Bounds on ground-state correlations in the spinless t–V model on the frustrated diamond chain at n = 4/9

Spinless fermions move on an infinite one-dimensional lattice with sites A, B and C in each cell. Each cell's bonds, with the far end's cell offset in brackets, are of two types:
  α (sides): A–B, A–C, B–A(1), C–A(1), with t = 1, V = 4
  β (short diagonals): B–C, with t = 0.5, V = 2
Coordination numbers are 4 for A, and 3 for B and C.

  H = Σ_bonds [−t T_ij + V n_i n_j],

with T_ij = c†_i c_j + h.c. and n_i = c†_i c_i. There are n = 4/9 fermions per site, or 4/3 per cell, and e is the ground-state energy per site. What can be proved about ⟨n(A0) n(B0)⟩ and ⟨n(B0)⟩ and about other local means, in any ground state averaged over the translations and point symmetries of H? Sites are named by position, so B1 is site B of cell 1.

Bounds and proved ranges are rounded outwards (lower ends down, upper ends up). Percentages and ratios come from the printed numbers.

The state's expectation values (moments) have the given density, and obey four more kinds of constraint. Minimizing and maximizing a mean over all symmetric moments that do so is a semidefinite program, whose dual certifies the range.

Positivity: ⟨O†O⟩ ≥ 0 for every O on one bond, and for all linear combinations of the following. Operators are taken from windows: those of radius 0 to 7, counted in bonds, around the site B0 hold 1, 4, 8, 10, 14, 16, 20 and 22 sites. The largest supplies c_i. That of radius 4 supplies n_i; c†_i c_j; c_i c_j; ñ_i c_j; ñ_i c_l. Here a pair i, j is a bond; l is two bonds from i; ñ_i = n_i − ½. Adjoints are included. Positivity is also imposed for all O on the sites A0 B0 C0 A1 B1 C1. These involve 731 moments and give e ≥ −0.1136.

Energy: a ground state lies below every trial state. Uncorrelated sites, filled at random, have energy 32/27. A Hartree–Fock state in a quadrupled cell (densities that differ by up to 0.52 on equivalent sites) gives e ≤ −0.0842. A matrix-product state of bond dimension 16 gives e ≤ −0.0940. Large domains of trial states with densities 1/3 and 2/3 give e ≤ −0.1024. So the moments' energy is held below −0.1024.

Stationarity: ⟨[H, O]⟩ = 0 for every number-conserving O. A search among O of low degree gave 15 independent equations with no new moments, raising the bound to −0.1132. Examples follow.
O = c†_i c_j − h.c., with i = B1, j = A1, gives after merging equivalent terms
  −2⟨n(A1)⟩ + 2⟨n(B1)⟩ − 0.5⟨T(A1,B1)⟩ + ⟨T(B1,C1)⟩ − ⟨T(A1,A2)⟩ + ⟨T(B0,B1)⟩ + ⟨T(C0,B1)⟩ − 2⟨n(B1) T(A1,C1)⟩ + 4⟨n(A1) T(B1,A2)⟩ − 4⟨n(B0) T(A1,B1)⟩ − 4⟨n(C0) T(A1,B1)⟩ = 0.
From the best trial state's unrounded means these terms are about −0.24, 1.22, −0.14, 0.55, −0.08, −0.04, −0.04, −0.12, 0.13, −0.62 and −0.62, which cancel to two decimals. Without stationarity, the moments found at the lowest and highest ⟨n(A0) n(B0)⟩ make it 0.35 and −0.35.
O = n_k c†_i c_j − h.c., with i = B1, j = A1, k = C1, gives after merging equivalent terms
  −2⟨n(A1) n(B1)⟩ + 2⟨n(B1) n(C1)⟩ + ⟨n(A1) T(B1,C1)⟩ − 2.5⟨n(B1) T(A1,C1)⟩ − ⟨n(B1) T(A1,A2)⟩ + ⟨n(B1) T(B0,C1)⟩ + ⟨n(C1) T(B0,B1)⟩ + 4⟨n(A1) n(B1) T(C1,A2)⟩ − ⟨T(A1,B1) T(C1,A2)⟩ − 4⟨n(B0) n(B1) T(A1,C1)⟩ − 4⟨n(B0) n(C1) T(A1,B1)⟩ = 0.
From the best trial state's unrounded means these terms are about −0.06, 0.65, 0.04, −0.15, 0.002, −0.01, −0.01, 0.005, −0.01, −0.23 and −0.23, which cancel to two decimals. Without stationarity, the moments found at the lowest and highest ⟨n(A0) n(B0)⟩ make it 0.20 and −0.24.

Stability: the state is a ground state of H − μN for some chemical potential μ, so ⟨O†[H − μN, O]⟩ ≥ 0. This is imposed for linear combinations of one-site operators from the window of radius 4. Since μ is unknown, they have to conserve N. For Hermitian O it is the sum rule ⟨[O, [H, O]]⟩ ≥ 0:
  O = n(A0) gives 4⟨T(A0,B0)⟩ ≥ 0.

The table has the proved ranges as constraints are added, and then as some are weakened again.
constraints | ⟨n(A0) n(B0)⟩ | ⟨n(B0)⟩ | seconds
single bonds and energy | 0.0000 to 0.1571 | 0.209 to 0.663 | <0.1
positivity and energy | 0.0164 to 0.0429 | 0.511 to 0.623 | 7
+ stationarity | 0.0219 to 0.0373 | 0.519 to 0.614 | 7
+ stability | 0.0219 to 0.0373 | 0.519 to 0.614 | 7
all four, with the mean-field ceiling −0.0842 | 0.0181 to 0.0465 | 0.471 to 0.626 | 8
no energy ceiling | 0.0035 to 0.4445 | 0.202 to 0.661 | 6
no energy ceiling and no stability | 0.0014 to 0.4445 | 0.202 to 0.666 | 6
For ⟨n(A0) n(B0)⟩, stationarity narrows the range by 42%. With no ceiling it is 29 times as wide. For ⟨n(B0)⟩, stationarity narrows the range by 15%. With no ceiling it is 4.8 times as wide.

With all constraints, the proved ranges are these, beside uncertified values.
mean | bonds apart | proved range | best trial state | mean field
⟨n(B0)⟩ | 0 | 0.519 to 0.614 | 0.608 | 0.625
⟨n(A0)⟩ | 0 | 0.107 to 0.295 | 0.118 | 0.084
⟨T(A0,B0)⟩ | 1 | 0.276 to 0.327 | 0.286 | 0.265
⟨T(B0,C0)⟩ | 1 | 0.328 to 0.560 | 0.549 | 0.582
⟨T(A0,A1)⟩ | 2 | −0.003 to 0.090 | 0.077 | 0.067
⟨T(B0,B1)⟩ | 2 | −0.253 to 0.209 | −0.038 | −0.036
⟨n(A0) n(B0)⟩ | 1 | 0.0219 to 0.0373 | 0.0291 | 0.0299
⟨n(B0) n(C0)⟩ | 1 | 0.302 to 0.372 | 0.323 | 0.310
⟨n(A0) n(A1)⟩ | 2 | 0.018 to 0.189 | 0.026 | 0.006
⟨n(B0) n(B1)⟩ | 2 | 0.364 to 0.453 | 0.442 | 0.383

The ranges prove, for instance, ⟨n(B0)⟩ > ⟨n(A0)⟩, ⟨T(B0,C0)⟩ > ⟨T(A0,B0)⟩, ⟨n(B0) n(C0)⟩ > ⟨n(A0) n(B0)⟩ and ⟨n(B0) n(B1)⟩ > ⟨n(A0) n(A1)⟩. They exclude the mean-field value of ⟨n(B0)⟩, ⟨n(A0)⟩, ⟨T(A0,B0)⟩, ⟨T(B0,C0)⟩ and ⟨n(A0) n(A1)⟩. The energy itself is known to 0.84% of the 1.2876 gained over the uncorrelated sites: −0.1132 ≤ e ≤ −0.1024.